An electron outside a neutral metal sphere

The sphere has radius a = 60 and charge 0, and the electron has ℓ = 2. At height z, with the centrifugal term included, v = 0.25/z − 0.25/(z + 120) − 33/(z + 60)². In atomic units H = −½ d²/dz² + V on the continuum z > 0, with a hard wall at 0 and V = −v. Enclose E, the second level.

Bounds are rounded outwards (lower ones down, upper ones up). Gaps come from the printed numbers.

Near 0, v ≈ 0.25/z − 0.01125, and far out v ≈ −3/(z + 60)² + 108000/(z + 60)⁴.

Some values, each from the unrounded v:
z | z·v | V
0.9 | 0.240 | −0.267
3 | 0.219 | −0.0730
8 | 0.177 | −0.0222
20 | 0.111 | −0.00556
30 | 0.0778 | −0.00259
50 | 0.0401 | −8.02e-4
80 | 0.0153 | −1.91e-4
200 | −0.00388 | 1.94e-5

Temple's E ≥ ⟨H⟩ − variance/(ρ − ⟨H⟩) needs a floor ρ under all but two levels. Counting nodes in a staircase below V gives ρ = −0.00009.

Lehmann's and Ritz's bounds from z (1 + (α − 0.25)z)exp(−αz), with a geometric sequence of α chosen afresh in each row. The moments (uncertified) are Ritz's, and the variance is that of the mixture with the highest Temple bound. Gaps are relative to the binding at the best upper bound.
functions | first α | ratio | ⟨z⟩ | ⟨v⟩ | variance | lower | upper | gap/binding | seconds, given the α
2 | 0.089 | 2 | 30.7 | 0.00577 | 3.1e-8 | −0.001497 | −0.001473 | 0.016 | 0.02
3 | 0.076 | 1.5 | 30.7 | 0.00611 | 8.3e-9 | −0.0014830 | −0.0014775 | 0.0037 | 0.02
4 | 0.06 | 1.5 | 30.7 | 0.00606 | 2.9e-10 | −0.00147812 | −0.00147792 | 1.4e-4 | 0.02
6 | 0.05 | 1.5 | 30.7 | 0.00605 | 1.4e-12 | −0.0014779356 | −0.0014779345 | 7.4e-7 | 0.03

So −0.0014779356 ≤ E ≤ −0.0014779345. Half of the variance comes from z < 16 with two functions, and from z < 26 with 6. The state is bound by about 40.2 meV, 1.6 nm above the wall on average.

Some low levels:
level | lower | upper
1 | −0.0216497 | −0.0216496
2 | −0.0014780 | −0.0014779
Two more cases were skipped as too weakly bound, if bound at all.